Three different atoms in a one-dimensional trap

Atoms A, B and C of masses 1, 2 and 1 move on a continuous line, each in a harmonic trap with ħ = ω = 1. Pairs repel by gδ(x − x′), with g(AB) = 0.5, g(AC) = 3 and g(BC) = 10. E is the lowest level of even parity of the internal motion, without the centre of mass's ½.

Bounds are rounded outwards (lower ones down, upper ones up). Gaps come from the printed numbers.

In mass-scaled coordinates this is a plane oscillator, where a pair of reduced mass μ makes a δ line of strength γ = g√μ: 0.5√(2/3) = 0.40825 for AB, 3√(1/2) = 2.1213 for AC and 10√(2/3) = 8.1650 for BC. Each ordering fills a wedge of angle φ, with cos²φ = (2/3) × (1/2)/1² = 1/3 (54.736°) for BAC, cos²φ = (2/3) × (2/3)/2² = 1/9 (70.529°) for ABC and cos²φ = (1/2) × (2/3)/1² = 1/3 (54.736°) for ACB. Free levels are 1, 3, 3, 3, 5, 5, 5, 5, …, and hard cores on all three pairs give 1 + 180°/70.529° in ABC, so 1 ≤ E ≤ 3.553.

In the free state with (0, 0) quanta along and across AB, √π V = 0.40825 + 2.1213 + 8.1650 ≈ 10.695, so first order estimates 1 + 10.695/√π = 7.034, beyond even the hard-core value.

Weinstein weakens each line by letting it act on only n Hermite modes. With G their free resolvent, each negative eigenvalue of 1/γ + G(ε) is a level lifted above ε. Take ε = 2.21 and the mode exp(−x²/2), which leaves 1.71 for the motion across. On one line G = Γ(−0.605)/2Γ(−0.105) = 0.1818. Between lines √π G = Σⱼ C(2j, j) 4⁻ʲ cos²ʲφ/(2j + 1 − ε):
AB and AC: −1/1.21 + (1/6)/0.79 + (1/24)/2.79 + (5/432)/4.79 + (35/10368)/6.79 + …, so the whole series gives G = −0.3371
AB and BC: −1/1.21 + (1/18)/0.79 + (1/216)/2.79 + (5/11664)/4.79 + 4.17×10⁻⁵/6.79 + …, so G = −0.4256
AC and BC: −1/1.21 + (1/6)/0.79 + (1/24)/2.79 + (5/432)/4.79 + (35/10368)/6.79 + …, so G = −0.3371.
On AB, AC and BC, 1/γ + G = [[2.4495 + 0.1818, −0.3371, −0.4256], [−0.3371, 0.4714 + 0.1818, −0.3371], [−0.4256, −0.3371, 0.1225 + 0.1818]], with eigenvalues −0.011, 0.856 and 2.74. Of one free level under 2.21, none can stay, so E ≥ 2.21. At 2.26, [[2.676, −0.310, −0.404], [−0.310, 0.698, −0.310], [−0.404, −0.310, 0.349]] lifts zero of one, too few.

Rayleigh–Ritz with polynomials in each wedge's polar coordinates gives upper bounds. Gaps are relative to the shift from 1, about 1.45.
n | trial functions | lower | upper | gap | time
1 | 7 | 2.21 | 2.51 | 21% | 0.13 s
2 | 19 | 2.430 | 2.455 | 1.7% | 0.14 s
4 | 61 | 2.4488 | 2.4531 | 0.30% | 0.16 s
8 | 127 | 2.4519 | 2.4531 | 0.083% | 0.22 s
16 | 271 | 2.45270 | 2.45304 | 0.023% | 0.43 s
32 | 433 | 2.45293 | 2.45304 | 0.0076% | 1.1 s
So 2.45293 ≤ E ≤ 2.45304. Eight modes give 2.219 without AB (whose trial ⟨V⟩ is 0.200), 2.043 without AC (whose trial ⟨V⟩ is 0.136) and 1.758 without BC (whose trial ⟨V⟩ is 0.081).

The same methods enclose the other low levels of this symmetry.
level | free | bounds (lower at n = 8) | all cores hard
second | 3 | [3.546710, 3.546758] | 1 + 180°/54.736° ≈ 4.289 in BAC
third | 3 | [3.922907, 3.922932] | 1 + 180°/54.736° ≈ 4.289 in ACB
fourth | 3 | [4.3689, 4.3721] | 3 + 180°/70.529° ≈ 5.552 in ABC
fifth | 5 | [5.256322, 5.256329] | 1 + 360°/70.529° ≈ 6.104 in ABC
sixth | 5 | [5.50162, 5.50175] | 3 + 180°/54.736° ≈ 6.289 in BAC

Scaling all couplings:
g(AB), g(AC), g(BC) | lower at n = 16 | upper
0.05, 0.3, 1 | 1.463913 | 1.463936
0.25, 1.5, 5 | 2.15635 | 2.15660
1, 6, 20 | 2.74313 | 2.74345
5, 30, 100 | 3.329082 | 3.329166